Exactly solvable pieces for the spin-1/2 Heisenberg model on the stacked triangular kagome lattice, J = (1/3, −1, 1, 1/2)

Spins 1/2 sit on the infinite stacked triangular kagome lattice (identical layers directly above each other). Its 3D cell has nine sites (A1 to A3, B1 to B6), and B5(0,−1,0) is B5 shifted by (0,−1,0) cells. Each cell's 27 bonds form four symmetry classes:
class 1, J₁ = 1/3: A1–B1, A1–B3, A1–B5(0,−1,0), A1–B6(0,−1,0), A2–B1, A2–B2, A2–B4, A2–B5, A3–B2, A3–B3, A3–B4(−1,0,0), A3–B6(−1,0,0) (in a layer, making sheets)
class 2, J₂ = −1: B1–B2, B1–B3, B2–B3, B4–B5, B4–B6, B5–B6 (in a layer, making triangles)
class 3, J₃ = 1: A1–A1(0,0,1), A2–A2(0,0,1), A3–A3(0,0,1) (between layers, making chains)
class 4, J₄ = 1/2: B1–B1(0,0,1), B2–B2(0,0,1), B3–B3(0,0,1), B4–B4(0,0,1), B5–B5(0,0,1), B6–B6(0,0,1) (between layers, making chains)
H = Σ J Sᵢ·Sⱼ counts each bond once, with ħ = 1. Bound the ground-state energy per site, e.

Decimal bounds are rounded outwards (lower ones down, upper ones up). Gaps and percentages come from the printed numbers.

Let cₖ be the mean of ⟨S·S⟩ over class k. The classes have 4/3, 2/3, 1/3 and 2/3 bonds per site, so e = (4/9)c₁ − (2/3)c₂ + (1/3)c₃ + (1/3)c₄. An operator inequality on a small piece, averaged over its symmetry copies, constrains c₁, c₂, c₃ and c₄ in any state. Minimizing e under such constraints gives a lower bound. A piece's sites are numbered as listed, and a sum of spins shares its letter with its quantum number.

Single bonds allow −3/4 ≤ c₁, c₂, c₃, c₄ ≤ 1/4, so e ≥ −1, with the optimum c = (−3/4, 1/4, −3/4, −3/4).

Stars.
(a) On the three-arm star {A1, B1, A1(0,0,1), A1(0,0,−1)}, K = S₂+S₃+S₄ and T = S₁+K give S₁·K = (1/2)T(T+1) − (1/2)K(K+1) − 3/8, with minimum −5/4 at (K, T) = (3/2, 1) (next −3/4 at (1/2, 0), then 1/4 at (1/2, 1)). Its bonds 1–2 (class 1) and 1–3, 1–4 (class 3) give c₁ + 2c₃ ≥ −5/4, which the last optimum's −9/4 violates.
(b) The three-arm star {B1, A1, B1(0,0,1), B1(0,0,−1)} has the levels of (a). Its bonds 1–2 (class 1) and 1–3, 1–4 (class 4) give c₁ + 2c₄ ≥ −5/4, which the last optimum's −9/4 violates.
(c) On the four-arm star {A1, B1, B3, A1(0,0,1), A1(0,0,−1)}, K = S₂+S₃+S₄+S₅ and T = S₁+K give S₁·K = (1/2)T(T+1) − (1/2)K(K+1) − 3/8, with minimum −3/2 at (K, T) = (2, 3/2) (next −1 at (1, 1/2), then 0 at (0, 1/2)). Its bonds 1–2, 1–3 (class 1) and 1–4, 1–5 (class 3) give 2c₁ + 2c₃ ≥ −3/2, which the last optimum's −3 violates.
By c₂ ≤ 1/4, (a), (b) and (c), e = (2/3)(−c₂) + (1/18)(c₁ + 2c₃) + (1/6)(c₁ + 2c₄) + (1/9)(2c₁ + 2c₃) ≥ −1/6 − 5/72 − 5/24 − 1/6 = −11/18, now at c = (−1/4, 1/4, −1/2, −1/2).

Simplices.
(d) On the triangle {A2, B1, B2}, T = S₁+S₂+S₃ gives S₁·S₂ + S₁·S₃ + S₂·S₃ = (1/2)T(T+1) − 9/8, with minimum −3/4 at T = 1/2 (next 3/4 at 3/2). Its bonds 1–2, 1–3 (class 1) and 2–3 (class 2) give 2c₁ + c₂ ≥ −3/4, which the last optimum's −1/4 satisfies.
They gain nothing, as c = (−1/4, 1/4, −1/2, −1/2) still satisfies both inequalities kept for these pieces. The other is 3c₂ ≥ −3/4, from equal weights on the triangle {B1, B2, B3}.

Complete multipartite pieces.
(e) On the square {A1, B1(0,0,1), B1, A1(0,0,1)} (opposite corners first), K = S₁+S₂, L = S₃+S₄ and T = K+L give K·L = (1/2)T(T+1) − (1/2)L(L+1) − (1/2)K(K+1), with minimum −2 at (K, L, T) = (1, 1, 0) (next −1 at (1, 1, 1)). Its bonds 1–3, 2–4 (class 1), 1–4 (class 3) and 2–3 (class 4) give 2c₁ + c₃ + c₄ ≥ −2, which the last optimum's −3/2 satisfies.
They gain nothing, as c = (−1/4, 1/4, −1/2, −1/2) still satisfies all 3 inequalities kept for these pieces. The others are 2c₁ + 2c₂ ≥ −2, from equal weights on the square {A1, B2, B1, B3} (opposite corners first); and 2c₂ + 2c₄ ≥ −2, from equal weights on the square {B1, B2(0,0,1), B2, B1(0,0,1)} (opposite corners first).

Pieces with weighted inner bonds gain nothing, as c = (−1/4, 1/4, −1/2, −1/2) still satisfies all 44 inequalities kept for these pieces, which aren't listed here.

Trial states give upper bounds.
Put B1, B2, B3, B4, B5 and B6 down and A1, A2 and A3 up, reversing with each step along the third axis. Then 12 of 12, 0 of 6, 3 of 3 and 6 of 6 bonds are antiparallel, so c = (−1/4, 1/4, −1/4, −1/4) and e ≤ −4/9 < −0.4444.
On each antiparallel bond, with i up and j down, now apply exp(−2iθ SˣᵢSʸⱼ), and write s = sin θ, u = cos θ. These gates commute, and a partner of spin S shortens a site's mean spin by u^(2S). Summing 2S over a site's partners gives m = 6 (A1, A2, A3) and 4 (B1, B2, B3, B4, B5, B6). With g = uᵐ⁻¹, a gated bond's ⟨S·S⟩ is multiplied by gᵢgⱼ + s(gᵢ + gⱼ), and any other's by u^(2S) for each partner that its ends don't share:
  c₁ = −(1/4)u⁸ − (1/4)su³ − (1/4)su⁵
  c₂ = (1/4)u⁶
  c₃ = −(1/4)u¹⁰ − (1/2)su⁵
  c₄ = −(1/4)u⁶ − (1/2)su³
At s = 0.16, c ≈ (−0.3013, 0.2313, −0.2946, −0.3082) and e ≤ −0.4890.

Each row keeps the pieces above it, except in the last column. Gaps run from the exact fractions above to the −0.4890 of the gated state, relative to its magnitude.
pieces added | inequalities kept for these pieces (the strongest for each left side) | e ≥ | gap | e ≥ from these and single bonds
single bonds | 8 | −1.0000 | 104% | −1.0000
stars | 21 | −0.6112 | 25% | −0.6112
simplices | 2 | −0.6112 | 25% | −0.8889
complete multipartite pieces | 3 | −0.6112 | 25% | −0.7778
pieces with weighted inner bonds | 44 | −0.6112 | 25% | −0.6760
The last column also rests on:
  4c₁ + c₂ + 4c₃ ≥ −11/4, from weights 2 (1–2, 1–3, 1–4, 1–5) and 1 (4–5) on the 5-site piece {A1, A1(0,0,1), A1(0,0,−1), B1, B3}
  3c₁ + 2c₂ + 4c₄ ≥ −11/4, from weights 2 (1–2, 1–3, 1–4, 1–5) and 1 (4–5) on the 5-site piece {B1, B1(0,0,1), B1(0,0,−1), A1, B3}
  for simplices, e = (8/9)(−c₂) + (1/3)c₃ + (1/3)c₄ + (2/9)(2c₁ + c₂) ≥ −2/9 − 1/4 − 1/4 − 1/6 = −8/9
  for complete multipartite pieces, e = (2/3)(−c₂) + (1/9)c₃ + (1/9)c₄ + (2/9)(2c₁ + c₃ + c₄) ≥ −1/6 − 1/12 − 1/12 − 4/9 = −7/9
  for pieces with weighted inner bonds, e = (89/108)(−c₂) + (5/27)c₄ + (1/12)(4c₁ + c₂ + 4c₃) + (1/27)(3c₁ + 2c₂ + 4c₄) ≥ −89/432 − 5/36 − 11/48 − 11/108 = −73/108
Of the inequalities kept in all rows together, 60 aren't printed above, as no bound in the table needs them.

So −0.6112 ≤ e ≤ −0.4890. The gated state leaves slack 0.0187 in c₂ ≤ 1/4, 0.3595 in (a), 0.3323 in (b) and 0.3082 in (c). Multiplied by 2/3, 1/18, 1/6 and 1/9, that is 10%, 16%, 45% and 28% of the gap of 0.1222 (99% in all, owing to rounding). With e ≤ −0.4890, single bonds and the lettered inequalities force c₁ ≥ −0.500; c₂ ≥ 0.066; c₃ ≤ 0.075; c₄ ≤ −0.050.